A donor in a square quantum well in a strong magnetic field

A unit charge sits at the origin, and the electron is kept to −2 < z < 2 by hard walls, with no image forces. In effective atomic units the nonrelativistic electron has H = ½(p + A)² − 10 − 1/r, with A = 10(−y, x, 0), so B = 20, and the lowest Landau level is at 0. In the 3D continuum, enclose E, the second level with L_z = −2.

Bounds, including those on constants and percentages, are rounded outwards (lower ones down, upper ones up), as are the least and greatest depths. Gaps and percentages come from the printed numbers.

Binding is measured from the empty well's second level, (1/8)π² ≈ 1.233701.

The Landau level n costs 20n. Let Vₙ(z) be the attraction's element between levels 0 and n. A unit charge at the origin has V₀ = √10·[(3 − 4ζ² + 4ζ⁴)g + 6ζ − 4ζ³]/8, with ζ = √10·|z| and g = √π exp(ζ²) erfc ζ. That peaks at (3/8)√(10π) ≤ 2.11, where (Vₙ/V₀)² = 1/12, 3/128 and 5/512 for n = 1, 2, 3, and falls as 1/|z| − 0.15/|z|³. On n ≥ 1, a computed matrix norm gives 1/r ≤ 0.53n√B, so the attraction and E use at most 0.53/√20 + 1.2338/20 ≤ 0.19 of those levels' cost. Completing the square on them puts E between the second levels of the 1D wells V₀ and
  W = V₀ + Y/0.81,  Y = Σ Vₙχₙ over all n ≥ 1.
Freezing z gives χₙ = Vₙ/(20n), and Schur's test allows the smoothed χₙ = (20n + ½p_z²)⁻¹Vₙ, taken on the whole line. The table's Y is summed from unrounded Vₙ.
z | axial attraction | V₀ | V₁ | V₂ | frozen Y | smoothed Y
0 | ∞ | 2.10 | 0.607 | 0.32 | 0.022 | 0.018
0.125 | 8.00 | 2.01 | 0.530 | 0.26 | 0.016 | 0.014
0.25 | 4.00 | 1.81 | 0.395 | 0.16 | 0.0086 | 0.0084
0.5 | 2.00 | 1.39 | 0.194 | 0.054 | 0.0020 | 0.0023
1 | 1.00 | 0.882 | 0.0541 | 0.0073 | 1.5e-4 | 1.8e-4

The nodes of u″ = −q²u, q² = 2(depth + ε), count the levels below ε. Take ε = 0.193 with the frozen W's greatest depth in each step, and ε = 0.325 with V₀'s least. Start from u(0) = 0, by symmetry, and carry q and u′/u unrounded.
z | greatest | q | final u′/u | least | q | final u′/u
0 to 0.3 | 2.13 | 2.16 | 2.86 | 1.71 | 2.02 | 2.92
0.3 to 0.43 | 1.73 | 1.96 | 1.70 | 1.49 | 1.91 | 1.76
0.43 to 0.54 | 1.51 | 1.85 | 1.11 | 1.33 | 1.82 | 1.16
0.54 to 0.64 | 1.35 | 1.76 | 0.717 | 1.2 | 1.75 | 0.762
0.64 to 0.76 | 1.22 | 1.68 | 0.343 | 1.08 | 1.68 | 0.384
0.76 to 0.86 | 1.09 | 1.60 | 0.0816 | 0.989 | 1.62 | 0.115
0.86 to 0.97 | 0.993 | 1.54 | −0.180 | 0.903 | 1.57 | −0.156
0.97 to 1.1 | 0.906 | 1.48 | −0.481 | 0.816 | 1.51 | −0.466
1.1 to 1.3 | 0.819 | 1.42 | −0.995 | 0.708 | 1.44 | −0.986
1.3 to 1.5 | 0.711 | 1.34 | −1.72 | 0.626 | 1.38 | −1.73
1.5 to 2 | 0.629 | 1.28 | −2190 | 0.482 | 1.27 | 2930 (after a node)
With 0 and 1 nodes in z > 0, 0.193 ≤ E ≤ 0.325.

With fine steps, and χ₁ to χ_N smoothed and used in the trial f(z)(|0⟩ + Σχₙ|n⟩):
N | lower | upper | gap/binding | seconds
0 | 0.2607 | 0.2620 | 0.13% | 0.2
1 | 0.26070 | 0.26135 | 0.067% | 0.2
3 | 0.26069 | 0.26131 | 0.064% | 0.2
10 | 0.26069 | 0.26131 | 0.064% | 0.2
Relative gaps use the electron's binding energy at the best upper bound, 0.972391. The adiabatic approximation, which keeps V₀ alone, has its level between 0.26191 and 0.26198. So the fine steps account for a gap of at most 0.0072%, and that approximation misses between 0.061% and 0.14% of the binding.

The adiabatic state has ⟨V₀⟩ ≈ 0.995 and √⟨z²⟩ ≈ 1.01 (uncertified), and rms distance from the axis √(6/20) ≈ 0.548.

Varying B:
B | lower | upper
20 | 0.26069 | 0.26131
60 | 0.10565 | 0.10585
140 | 0.02042 | 0.02056
300 | −0.03320 | −0.03308
600 | −0.06663 | −0.06651